BN¹¹⁺ at a bond length of 2, lowest δ state: bounding the electron's mean position along the axis from both sides by a moment bootstrap

An electron moves around two fixed nuclei on the z axis: A, of charge 7, at z = −1, and B, of charge 5, at z = 1. Its distances are a from A and b from B. E is the lowest level with angular momentum 2 about the z axis. In atomic units, without the constant Coulomb energy between A and B,
  H = −∇²/2 + V, with V = −7/a − 5/b.
Take it as known from a trial state that E ≤ −5.05141. The trial state's other means are not bounds, however. The task is to bound the electron's mean position along the axis in the exact state, without a basis set.

The configurations are |a − b| ≤ 2 ≤ a + b. Let c = (a² + b² − 4)/(2ab), the cosine of the angle between the directions to A and B. The lowest state is unique and has no nodes beyond those that its symmetry forces, so it is χ times a function of a and b, where χ = (x + iy)². As ∇²χ = 0, ∇²(χf) = χΔf, where Δf = ∇²f + 2∇χ·∇f/χ. Then
  |∇a|² = 1, |∇b|² = 1, ∇a·∇b = c, Δa = 6/a, Δb = 6/b.
The quantity to bound is the mean of O = a²/4 − b²/4. In the trial state, which comes from a large variational calculation, this mean is about −0.52 (computed).

Let ψ be the lowest state, ⟨X⟩ the mean of X with weight |ψ|², and g = ∇ ln(ψ/χ). For any function f, ⟨f(H − E)⟩ = 0, which after integrating by parts reads
  ⟨f|g|²/2 + f(V − E) − Δf/4⟩ = 0.
For any vector field Y, integrating by parts gives
  ⟨Y·g + div Y/2⟩ = 0,
where div includes the weight |χ|², so that div(h∇v) = ∇h·∇v + hΔv. Here Y and ∇f must stay bounded near the charges, have no jumps, and grow at most like a power, so that no boundary term is left. The bootstrap keeps a few of these identities, forgets that they come from a wave function, and allows any probability distribution of the configuration and of g that satisfies them. The bound is the most extreme mean of any allowed distribution. An identity that this distribution already satisfies can't improve it alone. One that it violates may not either, if other distributions tie with it. To prove a bound, add the identities with multipliers, so that f and Y become sums. Completing the square in g gives
  ⟨f(V − E) − Δf/4 + div Y/2 − |Y|²/(2f)⟩ ≤ 0, provided that f ≥ 0.
As f ≥ 0, this stays true with E raised to −5.05141. Call the function in these brackets U. Then if O + U ≥ C everywhere, ⟨O⟩ ≥ C, and if O − U ≤ C everywhere, ⟨O⟩ ≤ C. “Proved” means that this was verified rigorously for all configurations by Bernstein subdivision. Proved bounds are rounded outwards. Limits are for ε → 0⁺, and a vanishing probability can still add to a mean that is large there. The distributions are rounded, so they meet even the kept identities only to within about 3% of their terms.

Each round scans a list of 27 simple identities for single additions, taking each f with its matching Y. It also looks for groups, by adding all the identities up to some degree and, if they gain, dropping the least useful in turn. It sets aside additions that gain too little, are numerically doubtful, or would bring more than 6 new identities or 14 in all. Of the rest it keeps the one with the largest estimate of ln(old gap/new gap)/(n + 1), even if another has a better bound. Here n is the number of identities added, and the gap is to the trial state's mean of O. Any other additions shown are picked afterwards, and only if their bounds are worse and don't nearly tie. The tests on the distributions also come afterwards, and play no part in the choice.

First the lower bound. Start with (1), (2) and (3):
  (1) f = 1: ⟨|g|²⟩/2 − 7⟨1/a⟩ − 5⟨1/b⟩ − E = 0.
  (2) Y = ∇a: ⟨∇a·g⟩ + 3⟨1/a⟩ = 0.
  (3) Y = ∇b: ⟨∇b·g⟩ + 3⟨1/b⟩ = 0.
No bound is found with these alone, so the search first adds (4) and (5):
  (4) f = b: ⟨b|g|²⟩/2 − 3⟨1/b⟩/2 − 5 − 7⟨b/a⟩ − E⟨b⟩ = 0.
  (5) Y = b∇a: ⟨b∇a·g⟩ + 3⟨b/a⟩ + ⟨c⟩/2 = 0.
With f = 1.22b and Y = (3.4b − 1.03)∇a + 1.54∇b, ⟨O⟩ ≥ −0.78 is proved.
The allowed distribution with the smallest ⟨O⟩ is about this one (computed), which no wave function has:
  probability 0.508 at a = 1.61, b = 1.24 (on the side of B), with g = −2.11∇a − 1.02∇b
  probability 0.45 at a = 1.06, b = 3.06 (on the axis, on the side of A), with g = −2.51∇a − 0.41∇b
  probability 0.042 at a = 1.6, b = 0.4 (between A and B, on the side of B), with g = −0.68∇a − 3.16∇b

Round 1. Some of the candidate identities, tested on this distribution with E = −5.05141:
  (6) Y = a∇b: ⟨a∇b·g⟩ + 3⟨a/b⟩ + ⟨c⟩/2 = 0.
    Here the left side is −2.45 + 2.95 + 0.21 ≈ 0.71.
  (7) Y = a∇a: ⟨a∇a·g⟩ + 7/2 = 0.
    Here the left side is −2.98 + 3.50 ≈ 0.52.
Adding identities to those kept so far would give (computed):
  (6): ⟨O⟩ ≥ −0.677
  (7): ⟨O⟩ ≥ −0.746
Keep (6). With f = 0.0557 + 1.38b and Y = (3.8b − 1.03)∇a + (1.6 + 0.24a)∇b, ⟨O⟩ ≥ −0.683 is proved.
The allowed distribution with the smallest ⟨O⟩ is about this one (computed), which no wave function has:
  probability 0.79 at a = 1.26, b = 1.8 (on the side of A), with g = −2.29∇a − 0.749∇b
  probability 0.17 at a = 1.6, b = 3.6 (on the axis, on the side of A), with g = −2.52∇a − 0.39∇b
  probability 0.04 at a = 3.16, b = 1.16 (on the axis, on the side of B), with g = −2.04∇a − 1.42∇b
  probability 0.1ε at a = ε, b = 2 + ε (at A), with g = −2.33∇a − 0.57∇b

Round 2. Some of the candidate identities, tested on this distribution with E = −5.05141:
  (8) f = a: ⟨a|g|²⟩/2 − 3⟨1/a⟩/2 − 7 − 5⟨a/b⟩ − E⟨a⟩ = 0.
    Here the left side is 5.11 − 1.27 − 7.00 − 3.69 + 7.04 ≈ 0.19.
  (7) as above.
    Here the left side is −3.64 + 3.50 ≈ −0.14.
  (9) f = b²: ⟨b²|g|²⟩/2 − 7/2 − 7⟨b²/a⟩ − 5⟨b⟩ − E⟨b²⟩ = 0.
    Here the left side is 17.9 − 3.5 − 26.8 − 10.4 + 24.3 ≈ 1.5.
  (10) Y = b²∇a: ⟨b²∇a·g⟩ + 3⟨b²/a⟩ + ⟨bc⟩ = 0.
    Here the left side is −12.8 + 11.5 + 0.9 ≈ −0.4.
  (11) Y = ab∇a: ⟨ab∇a·g⟩ + 7⟨b⟩/2 + ⟨ac⟩/2 = 0.
    Here the left side is −7.70 + 7.28 + 0.29 ≈ −0.13.
  (12) Y = b∇b: ⟨b∇b·g⟩ + 7/2 = 0.
    Here the left side is −3.60 + 3.50 ≈ −0.10.
Adding identities to those kept so far would give (computed):
  (7), (8), (9), (10) and (11): ⟨O⟩ ≥ −0.572
  (12): no gain (meaning under about 1% of what is left to gain)
  (7) and (8): ⟨O⟩ ≥ −0.668
Keep (7), (8), (9), (10) and (11). Leaving one of them out would give, for example (computed):
  (7), (8), (9) and (11) alone: ⟨O⟩ ≥ −0.626
  (7), (8), (9) and (10) alone: ⟨O⟩ ≥ −0.583
With f = 3.369 − 1.01a + 0.983b + 0.164b² and Y = (5.48 − 2.2a + 3b − 0.2ab + 0.5b²)∇a + (2.87 + 0.35a)∇b, ⟨O⟩ ≥ −0.574 is proved.
The allowed distribution with the smallest ⟨O⟩ is left out, because once rounded it would make an addition that gains look useless.

Round 3. Some of the candidate identities:
  (13) Y = b²∇b: ⟨b²∇b·g⟩ + 4⟨b⟩ = 0.
  (14) f = ab: ⟨ab|g|²⟩/2 − 3⟨a/b⟩/2 − 3⟨b/a⟩/2 − 5⟨a⟩ − 7⟨b⟩ − ⟨c⟩/2 − E⟨ab⟩ = 0.
  (15) f = a²: ⟨a²|g|²⟩/2 − 7/2 − 5⟨a²/b⟩ − 7⟨a⟩ − E⟨a²⟩ = 0.
  (16) Y = a²∇a: ⟨a²∇a·g⟩ + 4⟨a⟩ = 0.
  (17) Y = a²∇b: ⟨a²∇b·g⟩ + 3⟨a²/b⟩ + ⟨ac⟩ = 0.
Adding identities to those kept so far would give (computed):
  (13) and (14): ⟨O⟩ ≥ −0.557
  (12): no gain
  (15), (16) and (17): ⟨O⟩ ≥ −0.569
Keep (13) and (14). Leaving one of them out would give, for example (computed):
  (13) alone: ⟨O⟩ ≥ −0.568
  (14) alone: ⟨O⟩ ≥ −0.567
With f = 3.4845 − 0.74a + 1.127b − 0.27ab + 0.303b² and Y = (5.35 − 1.4a + 3.54b − 0.95ab + 0.79b²)∇a + (3.31 + 0.24a + 0.07b²)∇b, ⟨O⟩ ≥ −0.559 is proved.
One more round was tried, but did not end in a better proved bound.

Now the upper bound. Start with (1), (2) and (3).
No bound is found with these alone, so the search first adds (6) and (8).
With f = 0.067 + 0.72a and Y = 1.7∇a + (1.7a − 0.7)∇b, ⟨O⟩ ≤ 0.09 is proved.
The allowed distribution with the largest ⟨O⟩ is about this one (computed), which no wave function has:
  probability 0.733 at a = 1.14, b = 1.9 (on the side of A), with g = −1.91∇a − 1.39∇b
  probability 0.23 at a = 3.17, b = 1.17 (on the axis, on the side of B), with g = −0.724∇a − 2∇b
  probability 0.037 at a = 0.55, b = 1.45 (between A and B, on the side of A), with g = −3.67∇a − 0.51∇b

Round 1. Some of the candidate identities, tested on this distribution with E = −5.05141:
  (15) as above.
    Here the left side is 11.8 − 3.5 − 12.4 − 11.1 + 16.5 ≈ 1.3.
  (16) as above.
    Here the left side is −8.43 + 6.34 ≈ −2.09.
  (17) as above.
    Here the left side is −7.97 + 7.45 + 0.88 ≈ 0.36.
  (9) as above.
    Here the left side is 10.4 − 3.5 − 17.9 − 8.6 + 15.4 ≈ −4.2.
  (10) as above.
    Here the left side is −6.93 + 7.69 + 0.51 ≈ 1.27.
  (13) as above.
    Here the left side is −5.35 + 6.86 ≈ 1.51.
  (7) as above.
    Here the left side is −3.89 + 3.50 ≈ −0.39.
Adding identities to those kept so far would give (computed):
  (15), (16) and (17): ⟨O⟩ ≤ −0.21
  (9), (10) and (13): no gain
  (7): ⟨O⟩ ≤ −0.08
Keep (15), (16) and (17). Leaving one of them out would give, for example (computed):
  (15) and (16) alone: ⟨O⟩ ≤ −0.07
  (15) and (17) alone: ⟨O⟩ ≤ −0.20
With f = 1.21 − 0.07a + 0.3a² and Y = (2.8 + 0.1a²)∇a + (0.4 + 0.3a + 0.7a²)∇b, ⟨O⟩ ≤ −0.2 is proved.
The allowed distribution with the largest ⟨O⟩ is about this one (computed), which no wave function has:
  probability 0.604 at a = 1.1, b = 1.9 (on the side of A), with g = −1.95∇a − 1.05∇b
  probability 0.39 at a = 2.23, b = 1.91 (on the side of B), with g = −1.3∇a − 1.79∇b
  probability 0.006 at a = 3.2, b = 1.2 (on the axis, on the side of B), with g = −0.942∇a − 2.1∇b
  probability 0.091ε at a = 2 + ε, b = ε (at B), with g = −1.41∇a − 1.67∇b
  probability 0.02ε at a = ε, b = 2 + ε (at A), with g = −2.31∇a − 0.33∇b

Round 2. Some of the candidate identities, tested on this distribution with E = −5.05141:
  (14) as above.
    Here the left side is 9.9 − 1.5 − 2.1 − 7.8 − 13.3 − 0.2 + 14.9 ≈ −0.1.
  (11) as above.
    Here the left side is −6.56 + 6.65 + 0.31 ≈ 0.40.
  (18) Y = ab∇b: ⟨ab∇b·g⟩ + 7⟨a⟩/2 + ⟨bc⟩/2 = 0.
    Here the left side is −6.02 + 5.44 + 0.32 ≈ −0.26.
  (7) as above.
    Here the left side is −3.47 + 3.50 ≈ 0.03.
  (5) as above.
    Here the left side is −4.19 + 4.26 + 0.17 ≈ 0.24.
  (9) as above.
    Here the left side is 11.5 − 3.5 − 18.9 − 9.5 + 18.2 ≈ −2.2.
  (10) as above.
    Here the left side is −7.96 + 8.11 + 0.64 ≈ 0.79.
  (13) as above.
    Here the left side is −6.70 + 7.60 ≈ 0.90.
Adding identities to those kept so far would give (computed):
  (11), (14) and (18): ⟨O⟩ ≤ −0.37
  (7): no gain
  (5): ⟨O⟩ ≤ −0.25
  (9), (10) and (13): ⟨O⟩ ≤ −0.26
Keep (11), (14) and (18). Leaving one of them out would give, for example (computed):
  (11) and (14) alone: ⟨O⟩ ≤ −0.32
  (14) and (18) alone: ⟨O⟩ ≤ −0.29
With f = 2.987 + 0.79a + 0.13a² − 0.05ab and Y = (7.38 − 0.4a² + 0.7ab)∇a + (0.8 + 2.85a + 0.5a² − 0.6ab)∇b, ⟨O⟩ ≤ −0.359 is proved.
The allowed distribution with the largest ⟨O⟩ is about this one (computed), which no wave function has:
  probability 0.519 at a = 0.99, b = 1.95 (on the side of A), with g = −2.19∇a − 0.777∇b
  probability 0.34 at a = 2.05, b = 2.32 (on the side of A), with g = −1.84∇a − 1.2∇b
  probability 0.13 at a = 2.07, b = 1 (on the side of B), with g = −1.4∇a − 1.5∇b
  probability 0.006 at a = 0.2, b = 2.2 (on the axis, on the side of A), with g = −2.45∇a − 0.36∇b
  probability 0.005 at a = 1.8, b = 0.3 (on the side of B), with g = −1.35∇a − 1.5∇b

Round 3. Some of the candidate identities, tested on this distribution with E = −5.05141:
  (4) as above.
    Here the left side is 6.4 − 0.8 − 5.0 − 10.8 + 9.8 ≈ −0.4.
  (5) as above.
    Here the left side is −4.66 + 4.61 + 0.17 ≈ 0.12.
  (12) as above.
    Here the left side is −3.32 + 3.50 ≈ 0.18.
  (19) f = ab²: ⟨ab²|g|²⟩/2 − 7⟨a⟩/2 − 3⟨b²/a⟩/2 − 5⟨ab⟩ − 7⟨b²⟩ − ⟨bc⟩ − E⟨ab²⟩ = 0.
    Here the left side is 20.6 − 5.2 − 4.6 − 14.5 − 27.7 − 0.7 + 30.2 ≈ −1.9.
  (20) Y = ab²∇b: ⟨ab²∇b·g⟩ + 4⟨ab⟩ + ⟨b²c⟩/2 = 0.
    Here the left side is −11.5 + 11.6 + 0.8 ≈ 0.9.
  (21) Y = ab²∇a: ⟨ab²∇a·g⟩ + 7⟨b²⟩/2 + ⟨abc⟩ = 0.
    Here the left side is −14.7 + 13.9 + 1.2 ≈ 0.4.
  (10) as above.
    Here the left side is −9.61 + 9.28 + 0.72 ≈ 0.39.
Adding identities to those kept so far would give (computed):
  (4), (5) and (12): ⟨O⟩ ≤ −0.403
  (10): ⟨O⟩ ≤ −0.374
  (12): ⟨O⟩ ≤ −0.397
  (19), (20) and (21): ⟨O⟩ ≤ −0.434
  (5): ⟨O⟩ ≤ −0.397
Keep (19), (20) and (21). Leaving one of them out would give, for example (computed):
  (19) and (20) alone: ⟨O⟩ ≤ −0.417
  (19) and (21) alone: no gain
With f = 3.402 + 1.84a + 0.09a² − 0.58ab + 0.046ab² and Y = (8.477 − 0.4a² + 1.4ab − 0.3ab²)∇a + (1.25 + 4.77a + 0.4a² − 2.2ab + 0.3ab²)∇b, ⟨O⟩ ≤ −0.43 is proved.

Together, −0.559 ≤ ⟨O⟩ ≤ −0.43.